Envelope bounds from Coulomb and oscillator tangents

(a) A particle in three dimensions has H = −∇² + V with V = ln(r + 4)/2 (ħ²/2m = 1). E(n, ℓ) is the level with n radial nodes and angular momentum ℓ. Enclose E(0, 1), E(1, 5) and E(2, 1).
(b) As in (a), with V = ln(r + 4).

Bounds are rounded outwards (lower ones down, upper ones up). Percentage gaps come from the rounded numbers as printed.

(a) Here V′ = 1/(2(r + 4)), and
  (r²V′)′ = r(r + 8)/(2(r + 4)²) ≥ 0
  (V′/r)′ = −(r + 2)/(r²(r + 4)²) ≤ 0
So V is convex in −1/r and concave in r². It lies above each tangent A − Z/r, with levels A − Z²/(2n + 2ℓ + 2)², and below each tangent B + ω²r², with levels B + ω(4n + 2ℓ + 3).

E(0, 1). The best Coulomb contact solves r³V′ = 8, near r = 5.30. At r = 5, Z = r²V′ = 25/18 and A = V + rV′ = 5/18 + (1/2) ln 9, so E ≥ 5/18 + (1/2) ln 9 − (25/72)² > 1.255. For the oscillator r³V′ = 25/2 near 6.38. At r = 6, ω² = V′/(2r) = 1/240 and B = V − rV′/2 = (1/2) ln 10 − 3/20, so E ≤ (1/2) ln 10 − 3/20 + 5√(1/240) < 1.325.

E(1, 5). The best Coulomb contact solves r³V′ = 98, near r = 15.7. At r = 16, Z = r²V′ = 32/5 and A = V + rV′ = 2/5 + (1/2) ln 20, so E ≥ 2/5 + (1/2) ln 20 − (16/35)² > 1.688. For the oscillator r³V′ = 289/2 near 18.7. At r = 19, ω² = V′/(2r) = 1/1748 and B = V − rV′/2 = (1/2) ln 23 − 19/92, so E ≤ (1/2) ln 23 − 19/92 + 17√(1/1748) < 1.768.

E(2, 1). The best Coulomb contact solves r³V′ = 32, near r = 9.53. At r = 10, Z = r²V′ = 25/7 and A = V + rV′ = 5/14 + (1/2) ln 14, so E ≥ 5/14 + (1/2) ln 14 − (25/56)² > 1.477. For the oscillator r³V′ = 169/2 near 14.7. At r = 15, ω² = V′/(2r) = 1/1140 and B = V − rV′/2 = (1/2) ln 19 − 15/76, so E ≤ (1/2) ln 19 − 15/76 + 13√(1/1140) < 1.660.

The bounds, and their gap as a share of the state's kinetic energy, are
level | lower | upper | numerical (uncertified) | kinetic energy (uncertified) | gap
E(0, 1) | 1.255 | 1.325 | 1.2961 | 0.147 | 48%
E(1, 5) | 1.688 | 1.768 | 1.7303 | 0.201 | 40%
E(2, 1) | 1.477 | 1.660 | 1.5913 | 0.184 | 99.5%

(b) Here V′ = 1/(r + 4), and
  (r²V′)′ = r(r + 8)/(r + 4)² ≥ 0
  (V′/r)′ = −2(r + 2)/(r²(r + 4)²) ≤ 0
So V is convex in −1/r and concave in r².

E(0, 1). The best Coulomb contact solves r³V′ = 8, near r = 4.00. At r = 4, Z = r²V′ = 2 and A = V + rV′ = 1/2 + ln 8, so E ≥ 1/2 + ln 8 − (1/2)² = 1/4 + ln 8 > 2.329. For the oscillator r³V′ = 25/2 near 4.79. At r = 5, ω² = V′/(2r) = 1/90 and B = V − rV′/2 = ln 9 − 5/18, so E ≤ ln 9 − 5/18 + 5√(1/90) < 2.447.

E(1, 5). The best Coulomb contact solves r³V′ = 98, near r = 11.5. At r = 11, Z = r²V′ = 121/15 and A = V + rV′ = 11/15 + ln 15, so E ≥ 11/15 + ln 15 − (121/210)² > 3.109. For the oscillator r³V′ = 289/2 near 13.7. At r = 14, ω² = V′/(2r) = 1/504 and B = V − rV′/2 = ln 18 − 7/18, so E ≤ ln 18 − 7/18 + 17√(1/504) < 3.259.

E(2, 1). The best Coulomb contact solves r³V′ = 32, near r = 7.08. At r = 7, Z = r²V′ = 49/11 and A = V + rV′ = 7/11 + ln 11, so E ≥ 7/11 + ln 11 − (49/88)² > 2.724. For the oscillator r³V′ = 169/2 near 10.8. At r = 11, ω² = V′/(2r) = 1/330 and B = V − rV′/2 = ln 15 − 11/30, so E ≤ ln 15 − 11/30 + 13√(1/330) < 3.058.

The bounds, and their gap as a share of the state's kinetic energy, are
level | lower | upper | numerical (uncertified) | kinetic energy (uncertified) | gap
E(0, 1) | 2.329 | 2.447 | 2.4001 | 0.260 | 45%
E(1, 5) | 3.109 | 3.259 | 3.1910 | 0.376 | 40%
E(2, 1) | 2.724 | 3.058 | 2.9367 | 0.340 | 98%